# A lower bound for every wave function made of electron pairs in fixed orbitals: 8 electrons in 6 orbitals of carbon suboxide with its C4–O5 bond stretched to 1.35 Å

Carbon suboxide (C₃O₂, SMILES O=C=C=C=O, with its heavy atoms numbered from the left), with its C4–O5 bond stretched from 1.16 to 1.35 Å. It lies along z. Bond lengths in Å: O1–C2 1.16; C2–C3, C3–C4 1.27. We keep 8 electrons in 6 localized RHF/6-31G* orbitals, and freeze the other 26. Filled in the mean field: 1 = πx(O1–C2), 2 = πx(C4–O5), 3 = πx(C2–C3–C4), 4 = πy(C2–C3–C4). Empty: 5 = πx*(C3–C4–O5), 6 = πx*(O1–C2–C3). Only h_pp and the Coulomb and exchange integrals are kept, as no others matter below.

H = Σ h_pq E_pq + ½ Σ (pq|rs) (E_pq E_rs − δ_qr E_ps), where E_pq = a†_p↑ a_q↑ + a†_p↓ a_q↓. It is defined by these rounded integrals, in units of 10 millihartree, with h_pq = h_qp and (pq|rs) = (qp|rs) = (rs|pq). Any others are zero.
h11 = −250, h22 = −234, h33 = −274, h44 = −275, h55 = −229, h66 = −226
(11|11) = 66, (11|22) = 12, (11|33) = 25, (11|44) = 24, (11|55) = 18, (11|66) = 48, (22|22) = 66, (22|33) = 23, (22|44) = 23, (22|55) = 41, (22|66) = 16, (33|33) = 46, (33|44) = 42, (33|55) = 39, (33|66) = 37, (44|44) = 46, (44|55) = 37, (44|66) = 35, (55|55) = 51, (55|66) = 25, (66|66) = 53
(13|13) = 1, (15|15) = 1, (16|16) = 12, (23|23) = 1, (25|25) = 9, (26|26) = 1, (34|34) = 2, (35|35) = 9, (36|36) = 7, (45|45) = 1, (46|46) = 1, (56|56) = 2

Proved bounds are rounded outwards, the gaps between them come from the printed numbers, and a number after “at most” is rounded up. Means, estimates and other approximate numbers below are rounded one at a time, so a list of them can miss its exact total in the last digit, and one that shows as zero may just be small.

Let E be the lowest energy of 8 electrons among states in which each of these orbitals is either empty or doubly occupied (seniority zero). They include perfect pairing, the antisymmetrized geminal power and pair coupled cluster in these orbitals, so a lower bound on E limits the expectation value of H in any of those wave functions.

## Pairs as hard-core bosons

Let b_p = a_p↓ a_p↑ and N_p = b_p†b_p, which is 0 or 1. The b of different orbitals commute, and b_p b_p† = 1 − N_p. On these states
H = Σ_p (2 h_pp + (pp|pp)) N_p + Σ_{p<q} (4 (pp|qq) − 2 K_pq) N_p N_q + Σ_{p<q} K_pq (b_p†b_q + b_q†b_p),
with K_pq = (pq|pq). Count departures from the mean-field state Φ by x_i = 1 − N_i for its filled orbitals and x_a = N_a for its empty ones. Then the first two sums are
D = −1254 + 192 x1 + 172 x2 + 150 x3 + 152 x4 + 93 x5 + 103 x6 + 48 x1x2 + 98 x1x3 + 96 x1x4 − 70 x1x5 − 168 x1x6 + 90 x2x3 + 92 x2x4 − 146 x2x5 − 62 x2x6 + 164 x3x4 − 138 x3x5 − 134 x3x6 − 146 x4x5 − 138 x4x6 + 96 x5x6

## A trial state

Moving a pair from i to a raises D by some Δ. If that were the only excitation, it would have the amplitude −t, with t = K/(Δ/2 + √(Δ²/4 + K²)), and would lower the energy by K t. These are the main ones.

| i → a | K | Δ | t | K t |
| --- | --- | --- | --- | --- |
| 1 → 5 | 1 | 215 | 0.0047 | 0.00 |
| 1 → 6 | 12 | 127 | 0.0937 | 1.12 |
| 2 → 5 | 9 | 119 | 0.075 | 0.68 |
| 2 → 6 | 1 | 213 | 0.0047 | 0.00 |
| 3 → 5 | 9 | 105 | 0.085 | 0.77 |
| 3 → 6 | 7 | 119 | 0.059 | 0.41 |
| 4 → 5 | 1 | 99 | 0.010 | 0.01 |
| 4 → 6 | 1 | 117 | 0.009 | 0.01 |

Tuning the amplitudes numerically for the lowest energy gives
ψ = exp(−0.09 b6†b1 − 0.07 b5†b2 − 0.08 b5†b3 − 0.06 b6†b3 − 0.01 b5†b4 − 0.01 b6†b4) Φ.
Summing exactly over its 13 configurations gives ⟨x⟩ ≈ (0.008, 0.005, 0.010, 0.000, 0.011, 0.012). D has the mean −1251.302 and the hops −5.619, both rounded up, so E ≤ −1256.92.

## A nearly linear bound on D

The squares will need a positive multiple of each x, so first get rid of most of D's products. They are large, but they are nearly those of the square of the total charge. With y_i = −x_i and y_a = x_a, the sum Σ y is zero, so we may subtract (Σ λ_p y_p)(Σ y). That takes λ_p + λ_q from the coefficient of each y_p y_q, and λ_p from that of x_p, as x² = x. If every y_p y_q had the same coefficient, taking each λ to be half of it would remove them all. In general we tune the λ numerically for the best final bound, together with the bounds on the products that remain. That tuning allows the square of any combination of the b, or of the b†, and not only the simpler squares in the next section. Tuning the λ, with general squares and nothing rounded, reaches a lower bound of about −1257.09 (computed, not proved). With
λ = (21, 13, 77, 79, 49, 49),
D = −1254 + 171 x1 + 159 x2 + 73 x3 + 73 x4 + 44 x5 + 54 x6 + 14 x1x2 − 4 x1x4 − 98 x1x6 − 84 x2x5 + 8 x3x4 − 12 x3x5 − 8 x3x6 − 18 x4x5 − 10 x4x6 − 2 x5x6
Drop the positive products. Bound each negative one by its own x, using x_p (1 − x_q) ≥ 0:
−4 x1x4 ≥ −4 x4, −98 x1x6 ≥ −98 x1, −84 x2x5 ≥ −84 x2, −12 x3x5 ≥ −12 x3, −8 x3x6 ≥ −8 x3, −18 x4x5 ≥ −18 x4, −10 x4x6 ≥ −10 x4, −2 x5x6 ≥ −2 x6
That leaves
D ≥ −1254 + 73 x1 + 75 x2 + 53 x3 + 41 x4 + 44 x5 + 52 x6

## Squares that vanish to first order

To first order in its amplitudes, a state like ψ is annihilated by B_i = b_i† + Σ_a t_ia b_a† and by B_a = b_a + Σ_i t_ia b_i. Subtract Σ z_p B_p†B_p from H. That removes the hop between i and a exactly if t_ia = K_ia/(z_i + z_a). The squares of the B also contain z_p x_p + r_p (1 − x_p), where r_p = Σ_q z_q t_pq², which we round up, and the r are what lowers the bound. A hop c between two filled or two empty orbitals becomes a square when |c| (x_p + x_q) is added, so that is taken from the x too. The z should be as large as all this allows. Subtracting μ Σ y trades the filled orbitals' coefficients against the empty ones'. The numerically tuned value μ = 2 leaves room for
z = (74.6, 76.4, 52.3, 40.9, 41.3, 49.3)
B1 = b1† + (1/115.9) b5† + (12/123.9) b6†
B2 = b2† + (9/117.7) b5† + (1/125.7) b6†
B3 = b3† + (9/93.6) b5† + (7/101.6) b6†
B4 = b4† + (1/82.2) b5† + (1/90.2) b6†
B5 = b5 + (1/115.9) b1 + (9/117.7) b2 + (9/93.6) b3 + (1/82.2) b4
B6 = b6 + (12/123.9) b1 + (1/125.7) b2 + (7/101.6) b3 + (1/90.2) b4

The squares' cross terms also change the hops between two filled or two empty orbitals, to c = K_pq − Σ_s z_s t_ps t_qs. The table below adds up their unrounded sizes for each orbital, and rounds up. The c are about
−0.07 for 1–2, 0.64 for 1–3, −0.06 for 1–4, 0.67 for 2–3, −0.04 for 2–4, 1.91 for 3–4, 1.54 for 5–6

| orbital | coefficient of x, with μ | z | r | sizes of its leftover hops | what is left |
| --- | --- | --- | --- | --- | --- |
| 1 | 75 | 74.6 | 0.466 | 0.76 | 0.106 |
| 2 | 77 | 76.4 | 0.245 | 0.78 | 0.065 |
| 3 | 55 | 52.3 | 0.616 | 3.23 | 0.086 |
| 4 | 43 | 40.9 | 0.013 | 2.02 | 0.093 |
| 5 | 42 | 41.3 | 0.942 | 1.54 | 0.102 |
| 6 | 50 | 49.3 | 0.958 | 1.54 | 0.118 |

No leftover is negative. Hence E ≥ −1254 − 0.466 − 0.245 − 0.616 − 0.013 − 0.942 − 0.958 = −1257.24.

The lower bound is at most 0.32 below the upper bound. Evaluating each nonnegative part in ψ shows where that slack lies.

| part | slack |
| --- | --- |
| the squares for the filled orbitals | 0.04 |
| the squares for the empty orbitals | 0.04 |
| the squares for the leftover hops | 0.11 |
| the products that were dropped or bounded | 0.12 |
| the leftover terms in x, and rounding | 0.01 |

## Putting the other hops to work

A hop K between two filled or two empty orbitals was paid for by the plain square of b_p + b_q or its adjoint, which doesn't vanish on ψ. Use the square of B_p + B_q instead. It pays for part of the main hops as well, and should win back up to about K Σ_s (t_ps + t_qs)².

| hop | K | estimated gain |
| --- | --- | --- |
| 1–3 | 1 | 0.04 |
| 2–3 | 1 | 0.04 |
| 3–4 | 2 | 0.04 |
| 5–6 | 2 | 0.09 |

Do this for 1–3, 2–3, 3–4 and 5–6. So subtract Σ Z_pq B_p†B_q, where the matrix Z has z on its diagonal and these K off it, and is positive definite. The amplitudes must now solve Σ_j Z_ij t_ja + Σ_b t_ib Z_ba = K_ia, and r_p = Σ t_pq Z_qs t_sp. With μ = 2, take
z = (74.9, 76.7, 54.8, 42.8, 42.4, 50.4)
B1 = b1† + 0.0061 b5† + 0.0952 b6†
B2 = b2† + 0.0747 b5† + 0.0062 b6†
B3 = b3† + 0.0903 b5† + 0.0637 b6†
B4 = b4† + 0.0094 b5† + 0.0092 b6†
B5 = b5 + 0.0061 b1 + 0.0747 b2 + 0.0903 b3 + 0.0094 b4
B6 = b6 + 0.0952 b1 + 0.0062 b2 + 0.0637 b3 + 0.0092 b4

The squares' cross terms also change the hops between two filled or two empty orbitals, to c = K_pq − Z_pq − Σ t_ps Z_su t_uq. The table below adds up their unrounded sizes for each orbital, and rounds up. The c are about
−0.06 for 1–2, −0.35 for 1–3, −0.05 for 1–4, −0.32 for 2–3, −0.03 for 2–4, −0.07 for 3–4, −0.42 for 5–6

| orbital | coefficient of x, with μ | z | r | sizes of its leftover hops | what is left |
| --- | --- | --- | --- | --- | --- |
| 1 | 75 | 74.9 | 0.461 | 0.46 | 0.101 |
| 2 | 77 | 76.7 | 0.241 | 0.42 | 0.121 |
| 3 | 55 | 54.8 | 0.574 | 0.74 | 0.034 |
| 4 | 43 | 42.8 | 0.009 | 0.16 | 0.049 |
| 5 | 42 | 42.4 | 0.9 | 0.42 | 0.08 |
| 6 | 50 | 50.4 | 0.924 | 0.42 | 0.104 |

No leftover is negative. Rounding the amplitudes leaves hops between filled and empty orbitals whose sizes add up to at most 0.02. Hence E ≥ −1254 − 0.461 − 0.241 − 0.574 − 0.009 − 0.9 − 0.924 − 0.02 = −1257.129.

The lower bound is at most 0.21 below the upper bound. Evaluating each nonnegative part in ψ shows where that slack lies.

| part | slack |
| --- | --- |
| the squares for the filled orbitals | 0.02 |
| the squares for the empty orbitals | 0.02 |
| the squares for the leftover hops | 0.01 |
| the products that were dropped or bounded | 0.12 |
| the leftover terms in x, and rounding | 0.03 |
| rounding of the total and of the rows above | 0.01 |

## Testing a natural-orbital functional

Piris's functional PNOF7 prescribes the means of x_p x_q and b_p†b_q directly, without a wave function. Pair the orbitals as 1–6 and 3–5, and let φ_p = √(⟨x_p⟩(1 − ⟨x_p⟩)). The two orbitals of a pair are excited together, with ⟨b_i†b_a⟩ = −φ_i. Orbitals of different pairs are excited independently, and yet have ⟨b_p†b_q⟩ = −φ_p φ_q. With ⟨x⟩ = 0.01 and 0.009 for the pairs, which is near its minimum, and 0 for any other orbital, its energy is about −1256.08. That is above the proved bound, so this test doesn't rule these means out.

## Result

So, rounding outwards, −1257.13 ≤ E ≤ −1256.92 is proved for this Hamiltonian. The window is 0.21 wide (about 2.1 millihartree), against the 2.92 by which the upper bound lies below the mean-field determinant. Diagonalizing in floating point gives E ≈ −1256.94, which isn't part of the proof.

# The same method for 8 electrons in 6 orbitals of carbon suboxide with its C4–O5 bond stretched to 2.00 Å

Carbon suboxide (C₃O₂, SMILES O=C=C=C=O, with its heavy atoms numbered from the left), with its C4–O5 bond stretched from 1.16 to 2.00 Å. It lies along z. Bond lengths in Å: O1–C2 1.16; C2–C3, C3–C4 1.27. We keep 8 electrons in 6 localized RHF/6-31G* orbitals, and freeze the other 26. Filled in the mean field: 1 = πx(O1–C2), 2 = px(O5), 3 = πx(C2–C3–C4), 4 = πy(C2–C3–C4). Empty: 5 = πx*(C3–C4), 6 = πx*(O1–C2–C3). Only h_pp and the Coulomb and exchange integrals are kept, as no others matter below.

H = Σ h_pq E_pq + ½ Σ (pq|rs) (E_pq E_rs − δ_qr E_ps), where E_pq = a†_p↑ a_q↑ + a†_p↓ a_q↓. It is defined by these rounded integrals, in units of 10 millihartree, with h_pq = h_qp and (pq|rs) = (qp|rs) = (rs|pq). Any others are zero.
h11 = −247, h22 = −214, h33 = −260, h44 = −260, h55 = −215, h66 = −219
(11|11) = 65, (11|22) = 10, (11|33) = 24, (11|44) = 24, (11|55) = 19, (11|66) = 48, (22|22) = 78, (22|33) = 17, (22|44) = 17, (22|55) = 24, (22|66) = 12, (33|33) = 45, (33|44) = 42, (33|55) = 42, (33|66) = 36, (44|44) = 45, (44|55) = 39, (44|66) = 34, (55|55) = 53, (55|66) = 27, (66|66) = 53
(13|13) = 1, (15|15) = 1, (16|16) = 12, (25|25) = 1, (34|34) = 2, (35|35) = 10, (36|36) = 7, (45|45) = 1, (46|46) = 1, (56|56) = 2

Let E be the lowest energy of 8 electrons among states in which each of these orbitals is either empty or doubly occupied (seniority zero).

## Pairs as hard-core bosons

On these states
H = Σ_p (2 h_pp + (pp|pp)) N_p + Σ_{p<q} (4 (pp|qq) − 2 K_pq) N_p N_q + Σ_{p<q} K_pq (b_p†b_q + b_q†b_p),
with K_pq = (pq|pq). Count departures from the mean-field state Φ by x_i = 1 − N_i for its filled orbitals and x_a = N_a for its empty ones. Then the first two sums are
D = −1199 + 199 x1 + 174 x2 + 149 x3 + 147 x4 + 93 x5 + 95 x6 + 40 x1x2 + 94 x1x3 + 96 x1x4 − 74 x1x5 − 168 x1x6 + 68 x2x3 + 68 x2x4 − 94 x2x5 − 48 x2x6 + 164 x3x4 − 148 x3x5 − 130 x3x6 − 154 x4x5 − 134 x4x6 + 104 x5x6

## A trial state

| i → a | K | Δ | t | K t |
| --- | --- | --- | --- | --- |
| 1 → 5 | 1 | 218 | 0.0046 | 0.00 |
| 1 → 6 | 12 | 126 | 0.094 | 1.13 |
| 2 → 5 | 1 | 173 | 0.006 | 0.01 |
| 3 → 5 | 10 | 94 | 0.105 | 1.05 |
| 3 → 6 | 7 | 114 | 0.061 | 0.43 |
| 4 → 5 | 1 | 86 | 0.012 | 0.01 |
| 4 → 6 | 1 | 108 | 0.009 | 0.01 |

Tuning the amplitudes numerically for the lowest energy gives
ψ = exp(−0.09 b6†b1 − 0.01 b5†b2 − 0.1 b5†b3 − 0.06 b6†b3 − 0.01 b5†b4 − 0.01 b6†b4) Φ.
Summing exactly over its 13 configurations gives ⟨x⟩ ≈ (0.008, 0.000, 0.013, 0.000, 0.010, 0.012). D has the mean −1196.626 and the hops −4.949, both rounded up, so E ≤ −1201.57.

## A nearly linear bound on D

With y_i = −x_i and y_a = x_a, the sum Σ y is zero, so we may subtract (Σ λ_p y_p)(Σ y). Tuning the λ, with general squares and nothing rounded, reaches a lower bound of about −1201.66 (computed, not proved). With
λ = (16, −12, 84, 80, 58, 46),
D = −1199 + 183 x1 + 186 x2 + 65 x3 + 67 x4 + 35 x5 + 49 x6 + 36 x1x2 − 6 x1x3 − 106 x1x6 − 4 x2x3 − 48 x2x5 − 14 x2x6 − 6 x3x5 − 16 x4x5 − 8 x4x6
Drop the positive products. Bound each negative one by its own x, using x_p (1 − x_q) ≥ 0:
−6 x1x3 ≥ −6 x1, −106 x1x6 ≥ −106 x1, −4 x2x3 ≥ −4 x2, −48 x2x5 ≥ −48 x2, −14 x2x6 ≥ −14 x2, −6 x3x5 ≥ −6 x5, −16 x4x5 ≥ −16 x4, −8 x4x6 ≥ −8 x4
That leaves
D ≥ −1199 + 71 x1 + 120 x2 + 65 x3 + 43 x4 + 29 x5 + 49 x6

## Squares that vanish to first order

Subtract Σ z_p B_p†B_p from H. That removes the hop between i and a exactly if t_ia = K_ia/(z_i + z_a). The numerically tuned value μ = −6 leaves room for
z = (64.8, 113.9, 57, 35, 34.1, 54.3)
B1 = b1† + (1/98.9) b5† + (12/119.1) b6†
B2 = b2† + (1/148) b5†
B3 = b3† + (10/91.1) b5† + (7/111.3) b6†
B4 = b4† + (1/69.1) b5† + (1/89.3) b6†
B5 = b5 + (1/98.9) b1 + (1/148) b2 + (10/91.1) b3 + (1/69.1) b4
B6 = b6 + (12/119.1) b1 + (7/111.3) b3 + (1/89.3) b4

The squares' cross terms also change the hops between two filled or two empty orbitals, to c = K_pq − Σ_s z_s t_ps t_qs. The table below adds up their unrounded sizes for each orbital, and rounds up. The c are about
0.00 for 1–2, 0.62 for 1–3, −0.07 for 1–4, −0.03 for 2–3, 0.00 for 2–4, 1.91 for 3–4, 1.53 for 5–6

| orbital | coefficient of x, with μ | z | r | sizes of its leftover hops | what is left |
| --- | --- | --- | --- | --- | --- |
| 1 | 65 | 64.8 | 0.555 | 0.69 | 0.065 |
| 2 | 114 | 113.9 | 0.002 | 0.04 | 0.062 |
| 3 | 59 | 57 | 0.626 | 2.56 | 0.066 |
| 4 | 37 | 35 | 0.014 | 1.98 | 0.034 |
| 5 | 35 | 34.1 | 0.706 | 1.54 | 0.066 |
| 6 | 55 | 54.3 | 0.888 | 1.54 | 0.048 |

No leftover is negative. Hence E ≥ −1199 − 0.555 − 0.002 − 0.626 − 0.014 − 0.706 − 0.888 = −1201.791.

The lower bound is at most 0.23 below the upper bound.

| part | slack |
| --- | --- |
| the squares for the filled orbitals | 0.03 |
| the squares for the empty orbitals | 0.02 |
| the squares for the leftover hops | 0.10 |
| the products that were dropped or bounded | 0.05 |
| the leftover terms in x, and rounding | 0.00 |
| rounding of the total and of the rows above | 0.03 |

## Putting the other hops to work

A hop K between two filled or two empty orbitals was paid for by the plain square of b_p + b_q or its adjoint, which doesn't vanish on ψ. Use the square of B_p + B_q instead.

| hop | K | estimated gain |
| --- | --- | --- |
| 1–3 | 1 | 0.04 |
| 3–4 | 2 | 0.04 |
| 5–6 | 2 | 0.09 |

Do this for 1–3, 3–4 and 5–6. So subtract Σ Z_pq B_p†B_q, where the matrix Z has z on its diagonal and these K off it, and is positive definite. The amplitudes must now solve Σ_j Z_ij t_ja + Σ_b t_ib Z_ba = K_ia, and r_p = Σ t_pq Z_qs t_sp. With μ = −7, take
z = (64, 112.9, 58.1, 35.8, 36.2, 56.3)
B1 = b1† + 0.007 b5† + 0.0992 b6†
B2 = b2† + 0.0067 b5† − 0.0001 b6†
B3 = b3† + 0.1045 b5† + 0.0583 b6†
B4 = b4† + 0.0107 b5† + 0.0094 b6†
B5 = b5 + 0.007 b1 + 0.0067 b2 + 0.1045 b3 + 0.0107 b4
B6 = b6 + 0.0992 b1 − 0.0001 b2 + 0.0583 b3 + 0.0094 b4

The squares' cross terms also change the hops between two filled or two empty orbitals, to c = K_pq − Z_pq − Σ t_ps Z_su t_uq. The table below adds up their unrounded sizes for each orbital, and rounds up. The c are about
0.00 for 1–2, −0.37 for 1–3, −0.06 for 1–4, −0.03 for 2–3, 0.00 for 2–4, −0.07 for 3–4, −0.42 for 5–6

| orbital | coefficient of x, with μ | z | r | sizes of its leftover hops | what is left |
| --- | --- | --- | --- | --- | --- |
| 1 | 64 | 64 | 0.559 | 0.44 | 0.119 |
| 2 | 113 | 112.9 | 0.002 | 0.04 | 0.062 |
| 3 | 58 | 58.1 | 0.612 | 0.48 | 0.032 |
| 4 | 36 | 35.8 | 0.01 | 0.14 | 0.07 |
| 5 | 36 | 36.2 | 0.653 | 0.42 | 0.033 |
| 6 | 56 | 56.3 | 0.845 | 0.42 | 0.125 |

No leftover is negative. Rounding the amplitudes leaves hops between filled and empty orbitals whose sizes add up to at most 0.025. Hence E ≥ −1199 − 0.559 − 0.002 − 0.612 − 0.01 − 0.653 − 0.845 − 0.025 = −1201.706.

The lower bound is at most 0.14 below the upper bound.

| part | slack |
| --- | --- |
| the squares for the filled orbitals | 0.02 |
| the squares for the empty orbitals | 0.02 |
| the squares for the leftover hops | 0.01 |
| the products that were dropped or bounded | 0.05 |
| the leftover terms in x, and rounding | 0.03 |
| rounding of the total and of the rows above | 0.01 |

## Testing a natural-orbital functional

Piris's functional PNOF7 prescribes the means of x_p x_q and b_p†b_q directly, without a wave function. Pair the orbitals as 1–6 and 3–5, and let φ_p = √(⟨x_p⟩(1 − ⟨x_p⟩)). With ⟨x⟩ = 0.011 and 0.013 for the pairs, which is near its minimum, and 0 for any other orbital, its energy is about −1201.42. That is above the proved bound, so this test doesn't rule these means out.

## Result

So, rounding outwards, −1201.71 ≤ E ≤ −1201.57 is proved for this Hamiltonian. The window is 0.14 wide (about 1.4 millihartree), against the 2.57 by which the upper bound lies below the mean-field determinant. Diagonalizing in floating point gives E ≈ −1201.59, which isn't part of the proof.

# The same method for 8 electrons in 6 orbitals of carbon suboxide with its C4–O5 bond stretched to 3.00 Å

Carbon suboxide (C₃O₂, SMILES O=C=C=C=O, with its heavy atoms numbered from the left), with its C4–O5 bond stretched from 1.16 to 3.00 Å. It lies along z. Bond lengths in Å: O1–C2 1.16; C2–C3, C3–C4 1.27. We keep 8 electrons in 6 localized RHF/6-31G* orbitals, and freeze the other 26. Filled in the mean field: 1 = πx(O1–C2), 2 = px(O5), 3 = πx(C2–C3–C4), 4 = πy(C2–C3–C4). Empty: 5 = πx*(C3–C4), 6 = πx*(O1–C2–C3). Only h_pp and the Coulomb and exchange integrals are kept, as no others matter below.

H = Σ h_pq E_pq + ½ Σ (pq|rs) (E_pq E_rs − δ_qr E_ps), where E_pq = a†_p↑ a_q↑ + a†_p↓ a_q↓. It is defined by these rounded integrals, in units of 10 millihartree, with h_pq = h_qp and (pq|rs) = (qp|rs) = (rs|pq). Any others are zero.
h11 = −242, h22 = −203, h33 = −248, h44 = −249, h55 = −196, h66 = −213
(11|11) = 65, (11|22) = 8, (11|33) = 25, (11|44) = 24, (11|55) = 19, (11|66) = 48, (22|22) = 80, (22|33) = 13, (22|44) = 13, (22|55) = 16, (22|66) = 10, (33|33) = 45, (33|44) = 42, (33|55) = 41, (33|66) = 37, (44|44) = 45, (44|55) = 38, (44|66) = 35, (55|55) = 53, (55|66) = 27, (66|66) = 53
(13|13) = 1, (15|15) = 1, (16|16) = 11, (34|34) = 2, (35|35) = 10, (36|36) = 7, (45|45) = 1, (46|46) = 1, (56|56) = 2

Let E be the lowest energy of 8 electrons among states in which each of these orbitals is either empty or doubly occupied (seniority zero).

## Pairs as hard-core bosons

On these states
H = Σ_p (2 h_pp + (pp|pp)) N_p + Σ_{p<q} (4 (pp|qq) − 2 K_pq) N_p N_q + Σ_{p<q} K_pq (b_p†b_q + b_q†b_p),
with K_pq = (pq|pq). Count departures from the mean-field state Φ by x_i = 1 − N_i for its filled orbitals and x_a = N_a for its empty ones. Then the first two sums are
D = −1155 + 193 x1 + 190 x2 + 137 x3 + 141 x4 + 93 x5 + 109 x6 + 32 x1x2 + 98 x1x3 + 96 x1x4 − 74 x1x5 − 170 x1x6 + 52 x2x3 + 52 x2x4 − 64 x2x5 − 40 x2x6 + 164 x3x4 − 144 x3x5 − 134 x3x6 − 150 x4x5 − 138 x4x6 + 104 x5x6

## A trial state

| i → a | K | Δ | t | K t |
| --- | --- | --- | --- | --- |
| 1 → 5 | 1 | 212 | 0.0047 | 0.00 |
| 1 → 6 | 11 | 132 | 0.083 | 0.91 |
| 3 → 5 | 10 | 86 | 0.115 | 1.15 |
| 3 → 6 | 7 | 112 | 0.0623 | 0.44 |
| 4 → 5 | 1 | 84 | 0.012 | 0.01 |
| 4 → 6 | 1 | 112 | 0.009 | 0.01 |

Tuning the amplitudes numerically for the lowest energy gives
ψ = exp(−0.08 b6†b1 − 0.11 b5†b3 − 0.06 b6†b3 − 0.01 b5†b4 − 0.01 b6†b4) Φ.
Summing exactly over its 9 configurations gives ⟨x⟩ ≈ (0.006, 0.000, 0.015, 0.000, 0.012, 0.010). D has the mean −1152.725 and the hops −4.728, both rounded up, so E ≤ −1157.45.

## A nearly linear bound on D

With y_i = −x_i and y_a = x_a, the sum Σ y is zero, so we may subtract (Σ λ_p y_p)(Σ y). Tuning the λ, with general squares and nothing rounded, reaches a lower bound of about −1157.52 (computed, not proved). With
λ = (17, −7, 85, 79, 57, 47),
D = −1155 + 176 x1 + 197 x2 + 52 x3 + 62 x4 + 36 x5 + 62 x6 + 22 x1x2 − 4 x1x3 − 106 x1x6 − 26 x2x3 − 20 x2x4 − 14 x2x5 − 2 x3x5 − 2 x3x6 − 14 x4x5 − 12 x4x6
Drop the positive products. Bound each negative one by its own x, using x_p (1 − x_q) ≥ 0:
−4 x1x3 ≥ −4 x1, −106 x1x6 ≥ −106 x1, −26 x2x3 ≥ −26 x2, −20 x2x4 ≥ −20 x2, −14 x2x5 ≥ −14 x2, −2 x3x5 ≥ −2 x5, −2 x3x6 ≥ −2 x6, −14 x4x5 ≥ −14 x4, −12 x4x6 ≥ −12 x4
That leaves
D ≥ −1155 + 66 x1 + 137 x2 + 52 x3 + 36 x4 + 34 x5 + 60 x6

## Squares that vanish to first order

Subtract Σ z_p B_p†B_p from H. That removes the hop between i and a exactly if t_ia = K_ia/(z_i + z_a). The numerically tuned value μ = 0 leaves room for
z = (65.7, 136.9, 50.1, 34, 33.1, 59.1)
B1 = b1† + (1/98.8) b5† + (11/124.8) b6†
B2 = b2†
B3 = b3† + (10/83.2) b5† + (7/109.2) b6†
B4 = b4† + (1/67.1) b5† + (1/93.1) b6†
B5 = b5 + (1/98.8) b1 + (10/83.2) b3 + (1/67.1) b4
B6 = b6 + (11/124.8) b1 + (7/109.2) b3 + (1/93.1) b4

The squares' cross terms also change the hops between two filled or two empty orbitals, to c = K_pq − Σ_s z_s t_ps t_qs. The table below adds up their unrounded sizes for each orbital, and rounds up. The c are about
0.00 for 1–2, 0.63 for 1–3, −0.06 for 1–4, 0.00 for 2–3, 0.00 for 2–4, 1.90 for 3–4, 1.55 for 5–6

| orbital | coefficient of x, with μ | z | r | sizes of its leftover hops | what is left |
| --- | --- | --- | --- | --- | --- |
| 1 | 66 | 65.7 | 0.463 | 0.69 | 0.073 |
| 2 | 137 | 136.9 | 0 | 0 | 0.1 |
| 3 | 52 | 50.1 | 0.722 | 2.53 | 0.092 |
| 4 | 36 | 34 | 0.015 | 1.97 | 0.045 |
| 5 | 34 | 33.1 | 0.739 | 1.55 | 0.089 |
| 6 | 60 | 59.1 | 0.721 | 1.55 | 0.071 |

No leftover is negative. Hence E ≥ −1155 − 0.463 − 0.722 − 0.015 − 0.739 − 0.721 = −1157.66.

The lower bound is at most 0.21 below the upper bound.

| part | slack |
| --- | --- |
| the squares for the filled orbitals | 0.03 |
| the squares for the empty orbitals | 0.02 |
| the squares for the leftover hops | 0.11 |
| the products that were dropped or bounded | 0.04 |
| the leftover terms in x, and rounding | 0.01 |

## Putting the other hops to work

A hop K between two filled or two empty orbitals was paid for by the plain square of b_p + b_q or its adjoint, which doesn't vanish on ψ. Use the square of B_p + B_q instead.

| hop | K | estimated gain |
| --- | --- | --- |
| 1–3 | 1 | 0.04 |
| 3–4 | 2 | 0.05 |
| 5–6 | 2 | 0.09 |

Do this for 1–3, 3–4 and 5–6. So subtract Σ Z_pq B_p†B_q, where the matrix Z has z on its diagonal and these K off it, and is positive definite. The amplitudes must now solve Σ_j Z_ij t_ja + Σ_b t_ib Z_ba = K_ia, and r_p = Σ t_pq Z_qs t_sp. With μ = −1, take
z = (65, 135.9, 51.2, 34.8, 35.2, 61.2)
B1 = b1† + 0.0071 b5† + 0.0866 b6†
B2 = b2†
B3 = b3† + 0.114 b5† + 0.0593 b6†
B4 = b4† + 0.0108 b5† + 0.009 b6†
B5 = b5 + 0.0071 b1 + 0.114 b3 + 0.0108 b4
B6 = b6 + 0.0866 b1 + 0.0593 b3 + 0.009 b4

The squares' cross terms also change the hops between two filled or two empty orbitals, to c = K_pq − Z_pq − Σ t_ps Z_su t_uq. The table below adds up their unrounded sizes for each orbital, and rounds up. The c are about
0.00 for 1–2, −0.36 for 1–3, −0.05 for 1–4, 0.00 for 2–3, 0.00 for 2–4, −0.08 for 3–4, −0.40 for 5–6

| orbital | coefficient of x, with μ | z | r | sizes of its leftover hops | what is left |
| --- | --- | --- | --- | --- | --- |
| 1 | 65 | 65 | 0.464 | 0.42 | 0.044 |
| 2 | 136 | 135.9 | 0 | 0 | 0.1 |
| 3 | 51 | 51.2 | 0.7 | 0.45 | 0.05 |
| 4 | 35 | 34.8 | 0.01 | 0.14 | 0.07 |
| 5 | 35 | 35.2 | 0.68 | 0.41 | 0.07 |
| 6 | 61 | 61.2 | 0.683 | 0.41 | 0.073 |

No leftover is negative. Rounding the amplitudes leaves hops between filled and empty orbitals whose sizes add up to at most 0.016. Hence E ≥ −1155 − 0.464 − 0.7 − 0.01 − 0.68 − 0.683 − 0.016 = −1157.553.

The lower bound is at most 0.11 below the upper bound.

| part | slack |
| --- | --- |
| the squares for the filled orbitals | 0.02 |
| the squares for the empty orbitals | 0.01 |
| the squares for the leftover hops | 0.01 |
| the products that were dropped or bounded | 0.04 |
| the leftover terms in x, and rounding | 0.02 |
| rounding of the total and of the rows above | 0.01 |

## Testing a natural-orbital functional

Piris's functional PNOF7 prescribes the means of x_p x_q and b_p†b_q directly, without a wave function. Pair the orbitals as 1–6 and 3–5, and let φ_p = √(⟨x_p⟩(1 − ⟨x_p⟩)). With ⟨x⟩ = 0.009 and 0.016 for the pairs, which is near its minimum, and 0 for any other orbital, its energy is about −1157.28. That is above the proved bound, so this test doesn't rule these means out.

## Result

So, rounding outwards, −1157.56 ≤ E ≤ −1157.45 is proved for this Hamiltonian. The window is 0.11 wide (about 1.1 millihartree), against the 2.45 by which the upper bound lies below the mean-field determinant. Diagonalizing in floating point gives E ≈ −1157.46, which isn't part of the proof.